Magnetization steps of spins 1/2 and 1 on a ring of 4 with a dangling site on each vertex

Sites 1, 2, 3, 4 have spin s = 1; sites 5, 6, 7, 8 have spin s = 1/2. H = Σ J Sᵢ·Sⱼ over 8 bonds:
J = 2 on 1–2, 1–4, 2–3, 3–4
J = 1 on 1–5, 2–6, 3–7, 4–8
Bound the lowest energy E(S) of each total spin. With M the total Sᶻ, which M are provably the ground state's in H − hM?

Bounds on E(S) are rounded outwards (lower ones down, upper ones up), and the largest ε is rounded up. Gaps, steps and percentages come from the printed numbers.

The polarized state has E(6) = 4×2 + 4×0.5 = 10. A magnon Σ uᵢS⁻ᵢ lowers this by ε if εuᵢ = Σⱼ J sⱼ(uᵢ − uⱼ). Here Σⱼ J sⱼ is 4.5 on {1,2,3,4} and 1 on {5,6,7,8}, which leads to ε(ε − 3/2)(ε² − (11/2)ε + 4)²(ε² − (19/2)ε + 8) = 0. The largest ε is the top root of ε² − (19/2)ε + 8, just under 8.5661. With each spin split into 2s spins 1/2, magnons are bosons whose hard cores and SᶻSᶻ repulsion (J > 0) only raise the energy, so E(6 − k) ≥ 10 − 8.5661k, and ε is the saturation field.

For S = 4, split H − 6M into solvable pieces and their symmetry images, whose minima add up to a lower bound. S(A) sums the spins on the sites A, and a ⊗ b → c gives the sizes of two spins and of their sum. M′ is a piece's own M:
  0.5 S₁·S(2,5) − M′ is least at 1 ⊗ 3/2 → 3/2: 0.5×(−1) − 1×(3/2) = −2 [8 images]
  S(1,3)·S(2,4) − 2M′ is least at 2 ⊗ 2 → 1: −5 − 2×1 = −7
Bonds in several pieces get their full J: 1 + 2×0.5 = 2 on 1–2; 2×0.5 = 1 on 1–5 (and bonds equivalent by symmetry). The pieces' fields total 2 + 4×1 = 6 on 1, 2, 3, 4; 2×1 = 2 on 5, 6, 7, 8. The field missing on single spins costs at most 4×4×(1/2) = 8. The sum is −8×2 − 7 − 8 = −31, so at M = S, E(S) ≥ −31 + 6S.

A moment bound minimizes ⟨H⟩ requiring only ⟨O†O⟩ ≥ 0 for spin polynomials O of a given degree (at degree 3, scalars and vectors on connected sites), and that S² acts as S(S+1) in the moments used. From degree 2 it also uses two facts about a sector's lowest state: ⟨[H, Sᵢ·Sⱼ×Sₖ]⟩ = 0, and ⟨[O, [H, O]]⟩ ≥ 0 for O = Σ c Sᵢ·Sⱼ. At S = 4 the sizes are 7 (<0.1 s), 60 (<0.1 s) and 127 (0.1 s) moments. Certified bounds on E(S), with the pieces retuned for each S:
S | multiplets | magnons ≥ | pieces ≥ | degree 1 ≥ | degree 2 ≥ | degree 3 ≥ | trial ≤
5 | 7 | 1.433 | 1.000 | −10.852 | 1.432 | 1.433 | 1.434
4 | 24 | −7.133 | −7.000 | −15.195 | −5.163 | −5.155 | −5.154
3 | 52 | −15.699 | −12.000 | −17.959 | −9.805 | −9.786 | −9.784
2 | 76 | −24.265 | −14.000 | −19.586 | −12.535 | −12.507 | −12.501
1 | 72 | −32.831 | −14.000 | −20.491 | −13.376 | −13.330 | −13.319
0 | 30 | −41.397 | −14.000 | −20.899 | −13.697 | −13.683 | −13.681

Relative to the spectrum's width, about 10 + 13.681 = 23.681, the worst gaps to the trial energies are 117% for magnons (at S = 0), 9.4% for pieces (at S = 3), 52% for degree 1 (at S = 5), 0.24% for degree 2 (at S = 1) and 0.046% for degree 3 (at S = 1).

M = S is lowest wherever its trial energy − hS is below the lower bound − hS′ of every other spin S′. That proves these steps below saturation:
  M = 0 between h = 0 and −13.33 + 13.681 = 0.351
  M = 1 between h = −13.319 + 13.683 = 0.364 and −12.507 + 13.319 = 0.812
  M = 2 between h = −12.501 + 13.33 = 0.829 and −9.786 + 12.501 = 2.715
  M = 3 between h = −9.784 + 12.507 = 2.723 and −5.155 + 9.784 = 4.629
  M = 4 between h = −5.154 + 9.786 = 4.632 and 1.433 + 5.154 = 6.587
  M = 5 between h = 1.434 + 5.155 = 6.589 and 10 − 1.434 = 8.566
The widest of these, at 5/6 of the full M, spans 23% of the saturation field. The graph is bipartite, so Lieb–Mattis gives S = 0 at h = 0 without any numerics.